Weighted cluster bounds for the Hubbard model of linear [N]phenylene

An infinite chain of C6H2 units is modelled by one π orbital on each of the sites A, B, C, D, E, F (carbon). Each cell's bonds, with the far end's cell offset in brackets, are of three types:
  α: A–B, A–F, C–D, D–E, with t = 2.4
  β: B–C, E–F, with t = 2.4
  γ: B–F(1), C–E(1), with t = 2.2
Coordination numbers are 2 for A and D, and 3 for B, C, E and F.

  H = −Σ_bonds t T_ij + Σ_sites (U/2) q_i²,

with T_ij = Σ_σ (c†_iσ c_jσ + h.c.) and q_i = n_i − 1. Here U = 6. Energies are in eV. There is n = 1 electron per site, and e is the ground-state energy per site. How well do clusters of 2 to 8 sites, and stars, bound e from below?

Bounds are rounded outwards (lower ones down, upper ones up), and levels are rounded down unless marked “about”. Unless stated otherwise, gaps and percentages come from the printed numbers.

Single bonds. Sharing each site's terms equally among its bonds writes H as a sum of two-site operators h.
  α, 4 per cell (1 = A, 2 = B): h = −2.4 T_12 + 1.5 q_1² + q_2². With N = 0 to 4 electrons the lowest levels are 2.5, 1.25 − 0.05√2329 ≥ −1.1630, −3.7101, 1.25 − 0.05√2329 ≥ −1.1630 and 2.5.
  β, 2 per cell (1 = B, 2 = C): h = −2.4 T_12 + (q_1² + q_2²). The levels are 2, −1.4, 1 − 0.2√601 ≥ −3.9031, −1.4 and 2.
  γ, 2 per cell (1 = B, 2 = F): h = −2.2 T_12 + (q_1² + q_2²). The levels are 2, −1.2, 1 − 0.2√509 ≥ −3.5123, −1.2 and 2.
The minima add, so e ≥ [4 × (−3.7101) + 2 × (−3.9031) + 2 × (−3.5123)]/6 = −4.9452.

Stars. Give each site its own terms and half of each of its bonds. Its neighbours then enter through a single orbital 2, with hopping ½√(Σt²).
  A and D: Σt² = 2 × 2.4², so h = −√2.88 T_12 + 3 q_1², with lowest levels 3, 1.5 − 0.3√57 ≥ −0.7650, 1.5 − 0.9√17 ≥ −2.2108, 1.5 − 0.3√57 ≥ −0.7650 and 3 for N = 0 to 4.
  B, C, E and F: Σt² = 2 × 2.4² + 2.2², so h = −√4.09 T_12 + 3 q_1², with lowest levels 3, 1.5 − 0.1√634 ≥ −1.0180, 1.5 − 0.1√1861 ≥ −2.8140, 1.5 − 0.1√634 ≥ −1.0180 and 3 for N = 0 to 4.
So e ≥ [2 × (−2.2108) + 4 × (−2.8140)]/6 ≥ −2.6130.

Upper bounds come from trial states. Uncorrelated sites, filled at random so as to minimize just the on-site terms, have energy 0. A Hartree–Fock state in a doubled cell (local spins up to 0.23, hardly any net spin) gives e ≤ −1.9196. Matrix-product states of bond dimension 16, 40 and 100 give e ≤ −2.0344, −2.1069 and −2.1150. A gap is the distance from a lower bound to −2.1150, relative to the energy 2.1150 gained over the uncorrelated sites.

Anderson's clusters. Averaging a ground state over the lattice's symmetries keeps its energy and gives equivalent terms equal means. The equivalent sites are A ~ D and B ~ C ~ E ~ F. So if a cluster operator h has the same total coefficient, for each type of term, as one cell of H, then 6e = ⟨h⟩, which is at least the lowest level λ of h over all sectors of particle number and Sᶻ. Particle–hole symmetry makes a chemical potential unnecessary. A cluster's means refer to the lowest state of h, or to a mixture if there are several. Several clusters (I, II, …) may share h, and then their λ add. In equal sharing, each of them counts once for every symmetric copy that it has per cell. The table gives the lower bound on e when each total is shared equally, and when the shares are optimized. Sites are named by position, so B1 is site B of cell 1.
row | sites | shape | bonds | largest sector | equal weights | optimized | gap | seconds
(a) | A0 B0 C0; B0 C0 E1 | path; path | 1α 1β; 1β 1γ | 9 | −3.9186 | −3.6459 | 72% | 0.2
(b) | A0 B0 C0; A0 B0 F1 | path; path | 1α 1β; 1α 1γ | 9 | −3.3384 | −3.2266 | 53% | 0.2
(c) | A0 B0 C0 E1 | path | 1α 1β 1γ | 36 | −3.6619 | −3.6403 | 72% | 0.1
(d) | A0 B0 C0 F1 | star | 1α 1β 1γ | 36 | −3.0005 | −2.6514 | 25% | 0.1
(e) | A0 B0 C0 E1 F1 | 4-ring, one dangling site | 1α 2β 2γ | 100 | −3.2776 | −2.6388 | 25% | 0.4
(f) | A0 B0 C0 F0 F1 | tree | 2α 1β 1γ | 100 | −2.9367 | −2.5398 | 20% | 0.2
(g) | A0 B0 C0 D0 E1 F1 | 4-ring, two dangling sites | 2α 2β 2γ | 400 | −3.0553 | −2.6069 | 23% | 0.4
(h) | A0 B0 C0 D0 E0 F0 E1 | 6-ring, one dangling site | 4α 2β 1γ | 1225 | −2.7636 | −2.4801 | 17% | 2
(i) | A0 B0 C0 D0 A1 E1 F1 | 4-ring, three dangling sites | 3α 2β 2γ | 1225 | −2.6828 | −2.5757 | 22% | 2
(j) | A0 B0 C0 D0 E0 F0 E1 F1 | 4-ring, 6-ring | 4α 3β 2γ | 4900 | −2.3941 | −2.2669 | 7.2% | 10
(k) | A0 B0 C0 D0 A1 D1 E1 F1 | 4-ring, four dangling sites | 4α 2β 2γ | 4900 | −2.5604 | −2.5604 | 21% | 2
With equal weights (c), (e) and (g) each lose to some smaller cluster. At equal size, optimized (f) beats (e) despite having fewer bonds.

Number the sites as listed, from 1. Row (a) has bonds α 12, β 23 in I and β 12, γ 23 in II. Its optimized weights round to
  h on I = −9.6 T_12 − 3.28 T_23 + 6 q_1² + 6.52 q_2² − 0.07 q_3².
  h on II = −1.52 T_12 − 4.4 T_23 − 0.02 q_1² + 3.77 q_2² + 1.8 q_3².
With 0, 1, 2, … electrons the lowest levels are about 12.45, −3.76, −14.959, −14.957, −14.959, −3.76, 12.45 on I; 5.55, −1.93, −6.916, −6.918, −6.916, −1.93, 5.55 on II. The proved minima give e ≥ [−14.9588 − 6.9178]/6 = −3.6461. A separate certificate, not shown, has less rounded coefficients, and its own minima over all particle numbers give −3.6459.

Row (e) has bonds α 12, β 23 45, γ 25 34. Its optimized weights round to
  h = −9.6 T_12 − 4.71 T_23 − 0.09 T_45 − 4.3 T_25 − 0.1 T_34 + 6 q_1² + 12.08 q_2² − 0.08 q_4².
The levels are about 18.00, −2.45, −15.32, −15.832, −15.834, −15.834, −15.834, −15.832, −15.32, −2.45, 18.00. The proved minimum gives e ≥ −15.8336/6 ≥ −2.6390. A separate certificate with less rounded coefficients gives −2.6388.

Row (f) has bonds α 12 14, β 23, γ 25. Its optimized weights round to
  h = −7.97 T_12 − 1.63 T_14 − 4.8 T_23 − 4.4 T_25 + 6 q_1² + 11.62 q_2² + 0.18 q_3² + 0.25 q_4² − 0.05 q_5².
The levels are about 18.00, −0.87, −12.71, −14.22, −15.216, −15.239, −15.216, −14.22, −12.71, −0.87, 18.00. The proved minimum gives e ≥ −15.2387/6 ≥ −2.5398.

Row (h) has bonds α 12 16 34 45, β 23 56, γ 37. In its certificate, h is the sum over rows of the coefficient times the average of the operators.
operators | equal share | mean at equal shares (uncertified) | optimized coefficient, rounded
T_ij on α bonds, total −9.6:
  T_12 | 1/4 | 1.37 | −0.46
  T_16 | 1/4 | 1.11 | −0.31
  T_34 | 1/4 | 0.70 | −6.82
  T_45 | 1/4 | 1.33 | −2.01
T_ij on β bonds, total −4.8:
  T_23 | 1/2 | 0.71 | −4.12
  T_56 | 1/2 | 1.16 | −0.68
q_i² on A and D, total 6:
  q_1² | 1/2 | 0.33 | 0.5
  q_4² | 1/2 | 0.28 | 5.5
q_i² on B, C, E and F, total 12:
  q_2² | 1/5 | 0.30 | 0.81
  q_3² | 1/5 | 0.41 | 10
  q_5² | 1/5 | 0.34 | 1.03
  q_6² | 1/5 | 0.32 | 0.12
  q_7² | 1/5 | 0.35 | 0.04
The terms that leave no choice add −4.4 T_37.
The levels are about 18.00, 1.44, −9.27, −11.61, −13.35, −14.23, −14.81, −14.880, −14.81, −14.23, −13.35, −11.61, −9.27, 1.44, 18.00. The proved minimum gives e ≥ −14.8803/6 ≥ −2.4801. Equal weights let ⟨T_12⟩ exceed ⟨T_34⟩ by 0.67, and the optimum brings both to about 1.23.

Reweighting (h) gains 0.2835, or 44% of its gap at equal weights. By the unrounded bounds of separate runs, reweighting only T_ij gives 52% of that gain and only q_i² gives 11%.

The gap 0.3651 of (h) splits among the terms of H by the difference of their uncertified means:
term | coefficient per site | mean in the bound | in the best trial state | part of the gap
T_ij on α bonds | −1.6 | 1.2266 | 1.1886 | 0.0608
T_ij on β bonds | −0.8 | 0.9362 | 1.0764 | −0.1122
T_ij on γ bonds | −11/15 | 1.0830 | 0.4700 | 0.4495
q_i² on A and D | 1 | 0.3258 | 0.3266 | 0.0008
q_i² on B, C, E and F | 2 | 0.3499 | 0.3330 | −0.0338

Result: −2.2669 ≤ e ≤ −2.1150 eV, a gap of 7.2%. The lower bound comes from row (j), by a separate certificate that is not shown. The best mean-field energy found, −1.9196, is too high by 0.1954 to 0.3473.